Frustrating spins 2 and 5/2 on a square with coupled diagonals

Sites 1, 2 have spin s = 2; sites 3, 4 have spin s = 5/2. H = Σ J Sᵢ·Sⱼ over 6 bonds:
J = 3 on 2–4
J = 1 on 1–4, 3–4
J = x on 1–2, 1–3, 2–3
As x rises from 0, bound the first point x* at which the ground state's total spin changes.

Bounds are rounded outwards (lower ones down, upper ones up), and the intercepts and slopes of the states' lines are rounded up. Percentages come from the printed bounds.

Write H = A + xB. For x ≤ 0, Lieb–Mattis applies to the sublattices {1,2,3} and {4}, of spins 2×2 + 5/2 = 13/2 and 5/2, so S = 4. Let E be the lowest energy with S = 4, and F that of the other 9 sectors. Certified diagonalization (<0.1 s) gives, at x = 0:
S | multiplets | energy ≥ | slope ⟨B⟩ ≤
0 | 5 | −22.751 | −5.999
1 | 13 | −24.617 | −2.785
2 | 18 | −26.697 | 1.592
3 | 20 | −28.889 | 7.027
4 | 19 | −31.148 | 13.490
5 | 15 | −23.951 | 12.920
6 | 10 | −14.942 | 12.479
7 | 6 | −3.783 | 12.478
The 2 sectors left out have energy ≥ 9.871.

Split B into solvable pieces, with S(…) summing spins:
  0.5 S(1,2,3)² ≥ 0.5×(1/2)×(3/2) = 0.375
Subtract the squares' s(s+1) terms, 1×6 + 0.5×8.75 = 10.375. So B ≥ 0.375 − 10.375 = −10. By Weyl, F ≥ −28.889 − 10x while E's state at x = 0 gives E ≤ −31.147 + 13.49x, so x* ≥ 2.258/23.49 ≥ 0.0961.

E and F are concave, so they lie above their chords and below their states' lines ⟨A⟩ + x⟨B⟩. The spin holds while one of E's lines is under F's chords, and has changed once one of F's lines is under E's chords. A coarse scan first finds the spin changed at x = 0.5, so start there.
x = 0.5: E ≥ −24.525 with line −30.96 + 12.872x, and F ≥ −26.066 (S = 1) with line −24.539 − 3.051x.
  −31.147 + 13.49x minus F's chord is −2.258 at 0 and 1.664 at 0.5, so x* ≥ 0.5×2.258/3.922 ≥ 0.287.
  S = 3's line from x = 0, −28.888 + 7.027x, minus E's chord is 2.26 at 0 and −0.8495 at 0.5, so x* ≤ 0.5×2.26/3.1095 ≤ 0.364.
x = 0.33: E ≥ −26.741 with line −31.088 + 13.177x, and F ≥ −26.61 (S = 3) with line −28.836 + 6.748x.
  [0, 0.33] is safe: at worst, at 0.33, −26.739 < −26.610.
  −31.088 + 13.177x minus F's chord is −0.12959 at 0.33 and 1.5665 at 0.5, so x* ≥ 0.33 + 0.17×0.12959/1.69609 ≥ 0.3429.
  −28.836 + 6.748x minus E's chord is 0.13184 at 0.33 and −0.937 at 0.5, so x* ≤ 0.33 + 0.17×0.13184/1.06884 ≤ 0.3510.
x = 0.355: E ≥ −26.4118 with line −31.0765 + 13.1402x, and F ≥ −26.4415 (S = 3) with line −28.8254 + 6.7156x.
  −31.0765 + 13.1402x minus F's chord is −0.130234 at 0.33 and 0.029771 at 0.355, so x* ≥ 0.33 + 0.025×0.130234/0.160005 ≥ 0.3503.
  −28.8254 + 6.7156x minus E's chord is 0.131748 at 0.33 and −0.029562 at 0.355, so x* ≤ 0.33 + 0.025×0.131748/0.16131 ≤ 0.3505.

So 0.3503 ≤ x* ≤ 0.3505. The width is 0.057% of the lower end, and Weyl's bound reached 27% of that end. To first order in x, S = 3 would cross at (−28.889 + 31.148)/(13.49 − 7.027) ≈ 0.350. Classical spins start to cant near 0.385. Further diagonalization finds a ground state with S = 3 at x = 0.352; S = 1 at x = 0.5; S = 0 at x = 1 and 1.5; S = 1 at x = 2 and 3; S = 2 at x = 5 and 10.